Ground-state phase diagram of the hard-core lattice gas on the maple-leaf lattice

The infinite maple-leaf lattice consists of the integer points (x, y) with x + 3y not divisible by 7, with metric R² = x² + xy + y². Each site has an occupation n = 0 or 1, and H = Σ V nᵢnⱼ − Σ μ nᵢ, counting each pair once, with couplings labelled by symmetry class. No two particles may form a pair of class 1 or 1′.

class | R² | example | pairs per site
1 | 1 | (1,0) to (2,0) | 1
1′ | 1 | (1,0) to (0,1) | 1
1″ | 1 | (0,1) to (1,1) | 1/2
2 | 3 | (−1,0) to (0,1) | 1
2′ | 3 | (2,0) to (0,1) | 1

Bound the ground-state energy per site, E₀, for all real V₁″, V₂, V₂′ and μ.

With spatial averages θ = ⟨n⟩ and P = ⟨nᵢnⱼ⟩, the energy per site is E = −μθ + (1/2)V₁″P₁″ + V₂P₂ + V₂′P₂′. An inequality that holds in every state of a small cluster can be averaged over all the cluster's symmetry images. That makes it a linear constraint on these moments in any configuration, periodic or not. Below, a, b, c, … are the values on a cluster's sites, in order, and brackets give the classes of their pairs.

On the pair a (−1,0), b (0,1) [in class 2], L₁ = ⟨b(1−a)⟩ = θ − P₂ ≥ 0.
On the triangle a (2,0), b (0,1), c (1,1) [ac excluded; bc in class 1″; ab in 2′], the integer N = a−b+c has ⟨N⟩ = θ and ⟨N²⟩ = 3θ − 2P₁″ − 2P₂′, so N(N−1) ≥ 0 gives L₂ = θ − P₁″ − P₂′ ≥ 0.
On the rhombus a (1,0), b (2,0), c (0,1), d (1,1) [ab, ac, ad, bd excluded; cd in 1″; bc in 2′], N = a+b+c+d has ⟨N⟩ = 4θ and ⟨N²⟩ = 4θ + 2P₁″ + 2P₂′, so (N−1)(N−2) ≥ 0 gives L₃ = 1 − 4θ + P₁″ + P₂′ ≥ 0.
On a (2,0), b (0,1), c (1,1), d (2,1), e (0,2) [ac, be, cd, ce excluded; ad in 1″; de in 2; ab in 2′], L₄ = ⟨ade + a(1−b)(1−e) + (1−a)(1−c)(1−d)(1−e)⟩ = 1 − 3θ + P₁″ + P₂ − P₂′ ≥ 0.
On a (1,0), b (2,0), c (0,1), d (1,1), e (2,1), f (0,2) [ab, ac, ad, bd, cf, de, df excluded; be, cd in 1″; ef in 2; ae, bc in 2′], L₅ = ⟨e(1−c)(1−f) + bce + (1−a)(1−b)(1−c)(1−d)(1−e)⟩ = 1 − 4θ + 2P₁″ − P₂ + 2P₂′ ≥ 0.
On (0,1), (2,1), (0,2) [ac excluded; bc in 2; ab in a further class 3′, with R² = 4], (a−b+c)(a−b+c−1) ≥ 0 gives θ − P₂ − P₃′ ≥ 0. On a (2,−1), b (1,0), c (2,0), d (0,1), e (1,1), f (2,1) [ac, bc, bd, be, ce, ef excluded; ab, cf, de in 1″; ae, bf, cd in 2′; ad, af, df in 3′], N = a+b+c+d+e+f has ⟨N⟩ = 6θ and ⟨N²⟩ = 6θ + 6P₁″ + 6P₂′ + 6P₃′, so (N−1)(N−2) ≥ 0 gives 1 − 6θ + 3P₁″ + 3P₂′ + 3P₃′ ≥ 0. Adding these two with weights 3 and 1 cancels P₃′ and leaves L₆ = 1 − 3θ + 3P₁″ − 3P₂ + 3P₂′ ≥ 0.

These, with the obvious P₁″ ≥ 0, P₂ ≥ 0 and P₂′ ≥ 0, enclose a polytope with 10 vertices. As E is linear, its least value at a vertex bounds E₀ from below.

vertex | k with Lₖ = 0 | θ | P₁″ | P₂ | P₂′ | E
I | 2, 3 | 1/3 | 1/3 | 0 | 0 | (V₁″ − 2μ)/6
II | 1, 2 | 0 | 0 | 0 | 0 | 0
III | 2, 3, 4 | 1/3 | 1/6 | 0 | 1/6 | (V₁″ + 2V₂′ − 4μ)/12
IV | 1, 2, 3, 5, 6 | 1/3 | 1/3 | 1/3 | 0 | (V₁″ + 2V₂ − 2μ)/6
V | 1, 2, 3, 4, 5, 6 | 1/3 | 0 | 1/3 | 1/3 | (V₂ + V₂′ − μ)/3
VI | 5, 6 | 2/9 | 0 | 1/9 | 0 | (V₂ − 2μ)/9
VII | 1, 6 | 1/6 | 0 | 1/6 | 0 | (V₂ − μ)/6
VIII | 2, 4 | 1/4 | 0 | 0 | 1/4 | (V₂′ − μ)/4
IX | 3, 5 | 1/4 | 0 | 0 | 0 | −μ/4
X | 3, 4 | 2/7 | 0 | 0 | 1/7 | (V₂′ − 2μ)/7

Periodic structures realize these:
I: particles only where 2x − y ≡ 2, 5 mod 7 (6-site cell).
II: the empty lattice.
III: particles only where 2x − y ≡ 1, 5, 9, 13 mod 14 (12-site cell).
IV: particles only where x − 4y ≡ 1, 3, 4, 6, 12, 16 mod 21 (18-site cell).
V: particles only where x − y ≡ 0 mod 3 (18-site cell).
VI: particles only where 2x − y ≡ 1, 6, 10, 18 mod 21 (18-site cell).
VII: particles only where x − 4y ≡ 3, 6, 12 mod 21 (18-site cell).
VIII: particles only at (0,−1), (2,0), (0,1), (3,1), (5,1), (0,4), with periods (6,−2), (2,4) (24-site cell).
IX: particles only at (0,−1), (2,−1), (0,1), (2,1), (0,3), (0,5), with periods (6,−2), (2,4) (24-site cell).
X: particles only at (2,−2), (4,−2), (−2,−1), (0,−1), (2,0), (−2,1), (0,1), (3,1), (−1,3), (2,3), (4,3), (0,4), with periods (7,0), (0,7) (42-site cell).

As all 10 are realized, the bound is always exact. A realized vertex is a ground state wherever no adjacent vertex (in brackets) is lower, for example:
VIII: μ ≥ V₂′ (II), V₁″ ≥ V₂′ + μ (III), 4V₂ + V₂′ ≥ μ (V), 3V₂′ + μ ≤ 0 (X).
IX: 2V₁″ ≥ μ (I), μ ≥ 0 (II), 2V₁″ + 4V₂ ≥ μ (IV), 4V₂ + 4V₂′ ≥ μ (V), 4V₂ + μ ≥ 0 (VI), 4V₂′ ≥ μ (X).
X: 7V₁″ + 2V₂′ ≥ 4μ (III), 7V₂ + 4V₂′ ≥ μ (V), 3V₂′ + μ ≥ 0 (VIII), μ ≥ 4V₂′ (IX).

The last table starts from the box in which each moment has its own range, and admits the Lₖ by cluster size. It counts the region's vertices and those that a structure realizes. The searches whose results were kept took 0.1 s, with candidate clusters and inequalities already listed.

inequalities | vertices | realized | relative volume
none | 16 | 1 | 1040
up to 2 sites | 12 | 1 | 522
up to 3 sites | 7 | 1 | 130
up to 4 sites | 7 | 5 | 1.11
up to 5 sites | 9 | 8 | 1.08
up to 6 sites | 10 | 10 | 1.00